CH₂⁷⁺ as a scalene triangle: a two-sided bound from Temple's inequality, with the next level bounded by Sturmians

An electron moves around these fixed nuclei, with positions (x, y, z) in bohr:
  1: charge 6 at (−0.003, 0, 0)
  2: charge 1 at (0.292, 0.206, 0)
  3: charge 1 at (0.38, −0.268, 0)
E is the ground-state energy. In atomic units, without the constant repulsion between the nuclei, H = −∇²/2 + V, where V is the sum over the nuclei of −(charge)/(distance from the nucleus). Write Δ for ∇².
A variational calculation with many Gaussians gives E ≈ −22.888 (computed). It guides the search, but the proof does not rely on it. The task is to bound E from both sides, without a basis set. Proved bounds are rounded outwards at each step, and the window comes from the printed bounds.

Let E₁ be the next level among states that are even in z, as the lowest one is. On these states (H − E)(H − E₁) ≥ 0, as no level lies between. For a trial state with mean ⟨H⟩ < E₁ and variance σ² = ⟨H²⟩ − ⟨H⟩², that gives
  ⟨H⟩ − σ²/(E₁ − ⟨H⟩) ≤ E ≤ ⟨H⟩ (Temple's inequality).
E₁ may be replaced by a proved lower bound that is still above ⟨H⟩, but not by a variational estimate, which is too high. So first bound E₁ from below.

Let T = (k² − ∇²)/2. By the Birman–Schwinger principle, H has as many levels below −k²/2 as −kT⁻¹V has eigenvalues above k. For one nucleus of charge Z, that operator's eigenvalues are Z/n, and its eigenfunctions are the Sturmians of shell n, which are hydrogen-like orbitals that all have the exponent k. Keep the shells n ≤ N on each nucleus, and raise its other eigenvalues to Z/(N + 1). In the inner product ⟨f|T|g⟩, that gives
  −kT⁻¹V ≤ C + F,
where the number C is the sum of Z/(N + 1) over the nuclei, and F is the sum of Z(1/n − 1/(N + 1)) times the projection on each shell that is kept. F has finite rank, so its eigenvalues are those of a small matrix of the Sturmians' overlaps. These are polynomials times exponentials, such as (1 + kR) exp(−kR) for two 1s Sturmians a distance R apart. If C plus F's second largest eigenvalue on these states is at most k, then E₁ ≥ −k²/2. Each step tries one more shell on each group of nuclei, up to N = 3, and keeps the best if it gains enough. Here are the smallest such k, rounded up, as shells are added, where N is listed for the groups of nuclei {1}, {2} and {3}:
  N | size of the matrix | C | k | F's two largest eigenvalues | −k²/2, rounded down
  1, 1, 1 | 3 | 4.000 | 4.46 | 3.246, 0.451 | −10.0
One more step, not shown, raises the bound by less than 5% of its distance from the computed E, so it is not kept. At k = 4.46, the condition was verified in interval arithmetic, which proves E₁ ≥ −10.

Terms that are alike share a coefficient, and are written as sums:
  Σ is over all the nuclei
  Σ_A is over nucleus 1
  Σ_B is over nucleus 2
  Σ_C is over nucleus 3
  Σ_K is over the pair (1, 2), 0.36 apart
  Σ_L is over the pair (1, 3), 0.47 apart
  Σ_M is over the pair (2, 3), 0.48 apart
  Σ_T is over the triple (1, 2, 3)
Inside a sum, a, b and d are the electron's distances from the first, second and third nucleus. So |∇a| = 1 and Δa = 2/a, and c = ∇a·∇b is the cosine of the angle between the directions to the two nuclei. Also r² = x² + y² + z².

Now take ψ = P, with P a combination of Slater-like functions, so that Hψ = VP − ΔP/2. The variance is the mean square of Hψ/ψ − ⟨H⟩, the deviation of the local energy. The tables of regions show where that is large, but do not steer the search. Each round scans a fixed list of functions, with exponents and constants sized from the variational calculation, skipping any that are nearly combinations of those in use. Of the candidates that do not raise ⟨H⟩ too far, it keeps the one that gives the least σ². The others shown are sampled afterwards, favouring a low σ² or ⟨H⟩ but leaving out near-ties with the one kept. These rounds are only computed, and the last state is then treated rigorously.

Using the computed E, draw an exponent at random near 0.9√(−2E), and round it. Start with equal orbitals on all the nuclei, P = Σ(exp(−5.8a)).
Then ⟨H⟩ ≈ −16.5 and σ² ≈ 340. Temple's correction is about 340/6.5 ≈ 52.

Round 1. The variance comes from these regions:
  region | probability | share of σ² | mean deviation there
  within 0.1 of nucleus 1 | 3% | 8% | −26
  within 0.1 of nucleus 2 | 3% | 34% | 42
  within 0.1 of nucleus 3 | 3% | 39% | 50
  in between | 63% | 18% | −2
  over 0.3 from every nucleus | 28% | 1% | −2.9
Some of the candidates have these Laplacians:
  f = Σ_M((a − b) exp(−5.8a)), Δf = Σ_M((2/a − 11.6(a − b)/a − 2/b + 11.6(c − 1) + 33.64(a − b)) exp(−5.8a)).
  f = Σ_M(b² exp(−5.8a)), Δf = Σ_M((6 − 11.6b²/a + 33.64b² − 23.2bc) exp(−5.8a)).
  f = Σ_K(b exp(−5.8a)), Δf = Σ_K((2/b − 11.6b/a + 33.64b − 11.6c) exp(−5.8a)).
  f = Σ_C(exp(−5.8a)/(0.2 + a)), Δf = Σ_C((−11.6/(a(0.2 + a)) + 33.64/(0.2 + a) − 2/(a(0.2 + a)²) + 11.6/(0.2 + a)² + 2/(0.2 + a)³) exp(−5.8a)).
  f = Σ_A(exp(−5.8a)), Δf = Σ_A((33.64 − 11.6/a) exp(−5.8a)).
With the coefficients that minimize σ² for each of the 90 candidates, the results include:
  function | its coefficient | ⟨H⟩ | σ²
  Σ_M((a − b) exp(−5.8a)) | 1.3 | −17.02 | 243
  Σ_M(b² exp(−5.8a)) | −1.3 | −16.45 | 332
  Σ_K(b exp(−5.8a)) | 24 | −20.21 | 69.6
  Σ_C(exp(−5.8a)/(0.2 + a)) | −0.12 | −17.68 | 231
  Σ_A(exp(−5.8a)) | 51 | −22.75 | 4.17
Keep Σ_A(exp(−5.8a)). Rounded, P = Σ(exp(−5.8a)) + 50 Σ_A(exp(−5.8a)).
Then ⟨H⟩ ≈ −22.75 and σ² ≈ 4.2. Temple's correction is about 4.2/13 ≈ 0.32.

Round 2. The variance comes from these regions:
  region | probability | share of σ² | mean deviation there
  within 0.1 of nucleus 1 | 11% | 38% | −2.8
  within 0.1 of nucleus 2 | 1% | 4% | −5
  within 0.1 of nucleus 3 | under 0.5% | 1% | 0.3
  in between | 63% | 28% | −0.3
  over 0.3 from every nucleus | 25% | 29% | 2.0
Some of the candidates have these Laplacians:
  f = Σ_K(b² exp(−5.8a)), Δf = Σ_K((6 − 11.6b²/a + 33.64b² − 23.2bc) exp(−5.8a)).
  f = Σ_A(exp(−5.8a)/(0.5 + a)), Δf = Σ_A((−11.6/(a(0.5 + a)) + 33.64/(0.5 + a) − 2/(a(0.5 + a)²) + 11.6/(0.5 + a)² + 2/(0.5 + a)³) exp(−5.8a)).
  f = Σ_L(b exp(−5.8a)), Δf = Σ_L((2/b − 11.6b/a + 33.64b − 11.6c) exp(−5.8a)).
  f = Σ_K((a² − b²) exp(−20a)), Δf = Σ_K((−120a + 40b²/a + 400a² − 400b² + 80bc) exp(−20a)).
  f = Σ_A(a exp(−5.8a)), Δf = Σ_A((2/a − 23.2 + 33.64a) exp(−5.8a)).
  f = Σ_M((a + b) exp(−2.9a − 2.9b)), Δf = Σ_M((2/a − 5.8(a + b)/a + 2/b − 5.8(a + b)/b − 11.6(1 + c) + 16.82(1 + c)(a + b)) exp(−2.9a − 2.9b)).
With the coefficients that minimize σ² for each of the 89 candidates, the results include:
  function | its coefficient | ⟨H⟩ | σ²
  Σ_K(b² exp(−5.8a)) | −22 | −22.857 | 2.02
  Σ_A(exp(−5.8a)/(0.5 + a)) | 3.3 | −22.791 | 2.36
  Σ_L(b exp(−5.8a)) | −18 | −22.827 | 2.69
  Σ_K((a² − b²) exp(−20a)) | −7.5 | −22.756 | 3.27
  Σ_A(a exp(−5.8a)) | −11 | −22.823 | 1.80
  Σ_M((a + b) exp(−2.9a − 2.9b)) | −5.4 | −22.753 | 3.42
Keep Σ_A(a exp(−5.8a)). Rounded, P = Σ(exp(−5.8a)) + 40 Σ_A(exp(−5.8a)) − 10 Σ_A(a exp(−5.8a)).
Then ⟨H⟩ ≈ −22.82 and σ² ≈ 1.8. Temple's correction is about 1.8/13 ≈ 0.14.

Round 3. The variance comes from these regions:
  region | probability | share of σ² | mean deviation there
  within 0.1 of nucleus 1 | 12% | 2% | −0.1
  within 0.1 of nucleus 2 | 1% | 5% | −3.7
  within 0.1 of nucleus 3 | under 0.5% | 5% | 3
  in between | 64% | 63% | −0.4
  over 0.3 from every nucleus | 23% | 25% | 1.2
Some of the candidates have these Laplacians:
  f = Σ_L((a² − b²) exp(−20a)), Δf = Σ_L((−120a + 40b²/a + 400a² − 400b² + 80bc) exp(−20a)).
  f = Σ_B(a² exp(−10a)), Δf = Σ_B((6 − 60a + 100a²) exp(−10a)).
  f = x exp(−10√(0.05 + r²)), Δf = (100r²x/(0.05 + r²) + 10r²x/((0.05 + r²)√(0.05 + r²)) − 50x/√(0.05 + r²)) exp(−10√(0.05 + r²)).
  f = Σ_C(a³ exp(−5.8a)), Δf = Σ_C((12a − 46.4a² + 33.64a³) exp(−5.8a)).
With the coefficients that minimize σ² for each of the 88 candidates, the results include:
  function | its coefficient | ⟨H⟩ | σ²
  Σ_L((a² − b²) exp(−20a)) | 1.7 | −22.830 | 1.71
  Σ_K(b exp(−5.8a)) | −14 | −22.872 | 0.565
  Σ_B(a² exp(−10a)) | no gain (meaning under about 1%)
  x exp(−10√(0.05 + r²)) | 74 | −22.867 | 0.760
  Σ_K(b² exp(−5.8a)) | −13 | −22.868 | 0.813
  Σ_C(a³ exp(−5.8a)) | −8.1 | −22.827 | 1.72
Keep Σ_K(b exp(−5.8a)). Rounded, P = Σ(exp(−5.8a)) + 50 Σ_A(exp(−5.8a)) − 10 Σ_A(a exp(−5.8a)) − 14 Σ_K(b exp(−5.8a)).
Then ⟨H⟩ ≈ −22.873 and σ² ≈ 0.58. Temple's correction is about 0.58/13 ≈ 0.045.

Round 4. The variance comes from these regions:
  region | probability | share of σ² | mean deviation there
  within 0.1 of nucleus 1 | 12% | 12% | 0.3
  within 0.1 of nucleus 2 | 1% | 2% | −0.9
  within 0.1 of nucleus 3 | under 0.5% | 10% | 2
  in between | 66% | 67% | −0.1
  over 0.3 from every nucleus | 21% | 9% | 0.2
Some of the candidates have these Laplacians:
  f = Σ_L(exp(−5.8a − 2.9b)), Δf = Σ_L((−11.6/a − 5.8/b + 8.41(5 + 4c)) exp(−5.8a − 2.9b)).
  f = Σ_C(a exp(−10a)), Δf = Σ_C((2/a − 40 + 100a) exp(−10a)).
  f = Σ_B(exp(−5.8a)/(0.5 + a)), Δf = Σ_B((−11.6/(a(0.5 + a)) + 33.64/(0.5 + a) − 2/(a(0.5 + a)²) + 11.6/(0.5 + a)² + 2/(0.5 + a)³) exp(−5.8a)).
With the coefficients that minimize σ² for each of the 86 candidates, the results include:
  function | its coefficient | ⟨H⟩ | σ²
  Σ_L(exp(−5.8a − 2.9b)) | 7.6 | −22.8816 | 0.365
  Σ_C(a exp(−10a)) | 2.5 | −22.8741 | 0.520
  Σ_B(exp(−5.8a)/(0.5 + a)) | 0.11 | −22.8715 | 0.551
  Σ_T(exp(−2a − 2b − 2d)) | 18 | −22.8836 | 0.190
  Σ_L(b exp(−5.8a)) | −7.2 | −22.8842 | 0.307
Keep Σ_T(exp(−2a − 2b − 2d)). Rounded, P = Σ(exp(−5.8a)) + 120 Σ_A(exp(−5.8a)) − 38 Σ_A(a exp(−5.8a)) − 24 Σ_K(b exp(−5.8a)) + 18 Σ_T(exp(−2a − 2b − 2d)).
Then ⟨H⟩ ≈ −22.883 and σ² ≈ 0.19. Temple's correction is about 0.19/13 ≈ 0.015.
One more round finds a smaller σ², but it is below the search's preset floor on σ², so that state is not kept, and the search stops.

For the last state kept, integration with interval arithmetic on boxes, with separate bounds at the nuclei and far away, gives −22.8847 ≤ ⟨H⟩ ≤ −22.8821 and σ² ≤ 0.192. Temple's correction is at most 0.192/12.8 ≤ 0.0150, which proves −22.8997 ≤ E ≤ −22.8821, a window of 0.018.